Ground-state bootstrap of coupled anharmonic modes

On the whole of ℝ², with ħ = 1, H = 0.5p_x² + p_y² + V and
  V = x² + 0.1x⁴ + y⁴ + 0.5x²y² + 2y.
Bound the ground energy E₀ on both sides.

Bounds, including derived ones, are rounded outwards (lower ones down, upper ones up). Widths and growth factors come from the printed numbers, and keep two significant digits.

The ground state is invariant under x → −x. The partial derivatives of V are
  V_x = 0.4x³ + xy² + 2x
  V_y = x²y + 4y³ + 2
Stationarity, ⟨[H, O]⟩ = 0, gives
  O = xp_x: ⟨p_x²⟩ = 0.4⟨x⁴⟩ + ⟨x²y²⟩ + 2⟨x²⟩
  O = yp_y: ⟨p_y²⟩ = 0.5⟨x²y²⟩ + 2⟨y⁴⟩ + ⟨y⟩
  O = p_y: ⟨x²y⟩ + 4⟨y³⟩ + 2 = 0
So E₀ = ⟨ε⟩, with ε = 0.3x⁴ + 1.5x²y² + 3y⁴ + 2x² + 3y.

Every state has ⟨O†O⟩ ≥ 0, and the ground state also has ⟨O†[H, O]⟩ ≥ 0, as O cannot lower its energy. For O = ∂_x + W, with a polynomial W, these are ⟨P⟩ ≥ 0 and ⟨N⟩ ≥ 0, where
  P = xV_x + W² − W_x, N = ½V_xx − 2WV_x + 0.5W_x² + W_y², and likewise in the other variables, with their own ⟨p²⟩ from above as the first term of P.

From below:
  O = ∂_x + 1.6x: P₁ = 0.4x⁴ + x²y² + 4.56x² − 1.6
  O = ∂_y + 0.67 + 0.9y − 0.14x² − 0.56y²: P₂ = 0.0196x⁴ + 0.6568x²y² + 2.3136y⁴ − 0.252x²y − 1.008y³ − 0.1876x² + 0.0596y² + 3.326y − 0.4511
  ε − 0.5P₁ − P₂ = 0.0804x⁴ + 0.3432x²y² + 0.6864y⁴ + 0.252x²y + 1.008y³ − 0.0924x² − 0.0596y² − 0.326y + 1.2511
This equals 1.17 + vᵀGv, where the positive pivots of G's Gaussian elimination show that it is a sum of squares:
  v = (y², x², y, 1), G = [0.6864, 0.1716, 0.504, −0.22; 0.1716, 0.0804, 0.126, −0.0462; 0.504, 0.126, 0.3804, −0.163; −0.22, −0.0462, −0.163, 0.0811], pivots ≈ 0.69, 0.038, 0.010, 0.0083
Hence E₀ ≥ 1.17.

From above:
  O = ∂_x + 1.7x: N₃ = −1.36x⁴ − 3.4x²y² − 6.2x² + 0.5y² + 2.445
  O = ∂_y + 2.1y: N₄ = −4.2x²y² − 16.8y⁴ + 0.5x² + 6y² − 8.4y + 4.41
  −ε − 0.29N₃ − 0.27N₄ + 0.29V_y = 0.0944x⁴ + 0.62x²y² + 1.536y⁴ + 0.29x²y + 1.16y³ − 0.337x² − 1.765y² − 0.732y − 1.31975
This equals −2 + 0.0447x² + vᵀGv:
  v = (y², x², y, 1), G = [1.536, 0.31, 0.58, −1.01; 0.31, 0.0944, 0.145, −0.19085; 0.58, 0.145, 0.255, −0.366; −1.01, −0.19085, −0.366, 0.68025], pivots ≈ 1.5, 0.032, 0.011, 0.0094
Hence E₀ ≤ 2.

Give weight 1 to x and y and weight 2 to each momentum. Both conditions, for all O up to a total weight, and stationarity, for products of two such O, form a semidefinite program in the moments. Its least and greatest ⟨H⟩ bound E₀, and its duals are checked exactly. The width between the bounds is relative to the zero-point energy, E₀ − min V ≈ 2.57.

constraints | free moments | lower | upper | width | seconds
⟨V⟩ with position moments only | 8 | −1.1906 | none | — | 0.02
weight 2, without ⟨O†[H, O]⟩ ≥ 0 | 7 | 1.19 | none | — | 0.03
weight 2 (8 operators) | 10 | 1.19 | 1.94 | 0.29 | 0.04
weight 3 (16 operators) | 20 | 1.3756 | 1.400 | 0.0095 | 0.07
weight 4 (30 operators) | 30 | 1.381819 | 1.38213 | 1.2×10⁻⁴ | 0.2
weight 5 (50 operators) | 48 | 1.38184573 | 1.38184610 | 1.4×10⁻⁷ | 0.7

Trial states give E₀ ≤ 1.3836 (Hartree product) and E₀ ≤ 1.38184579 (44 oscillator states a variable). The bootstrap's upper bound passes the first at weight 4.

With constraints left out at weight 4, each bound's distance from the opposite end of the best interval, [1.38184573, 1.38184579], grows by the factor in brackets:

restriction | lower | upper
no product of two momenta | 1.38170 (×5.4) | 1.38279 (×3.3)
no O above weight 2 mixes variables | 1.38093 (×34) | 1.3849 (×11)
⟨O†O⟩ only without momenta | 1.27 (×4200) | 1.421 (×140)
no O of weight 4 acts on x | 1.38173 (×4.3) | 1.3850 (×11)
no O of weight 4 acts on y | 1.3756 (×230) | 1.399 (×60)

The same constraints bound other means. The further columns are uncertified.

mean of | certified at weight 4 | a loose optimum at weight 2, without ⟨O†[H, O]⟩ ≥ 0 | Hartree product state
y | [−0.45323, −0.45300] | −0.37 | −0.45
x² | [0.29704, 0.29707] | 0.31 | 0.30
y² | [0.51007, 0.51033] | 0.52 | 0.51
x²y² | [0.14500, 0.14509] | 0.16 | 0.15
x⁴ | [0.26034, 0.26040] | 0.095 | 0.26
p_x² | [0.84328, 0.84333] | 0.81 | 0.85

The covariance of x² and y² is in [−0.00661, −0.00642], so they are anticorrelated. O = x + 0.02xy − 0.01x³ − 0.01xy² has zero mean, ⟨O[H, O]⟩ ≤ 0.4777 and ⟨O²⟩ ≥ 0.284, so E₁ − E₀ ≤ 1.683 (diagonalization gives 1.682). The variance of x is at least 0.297, so the dipole sum rule makes its polarizability at least 4 × 0.297² ≥ 0.352.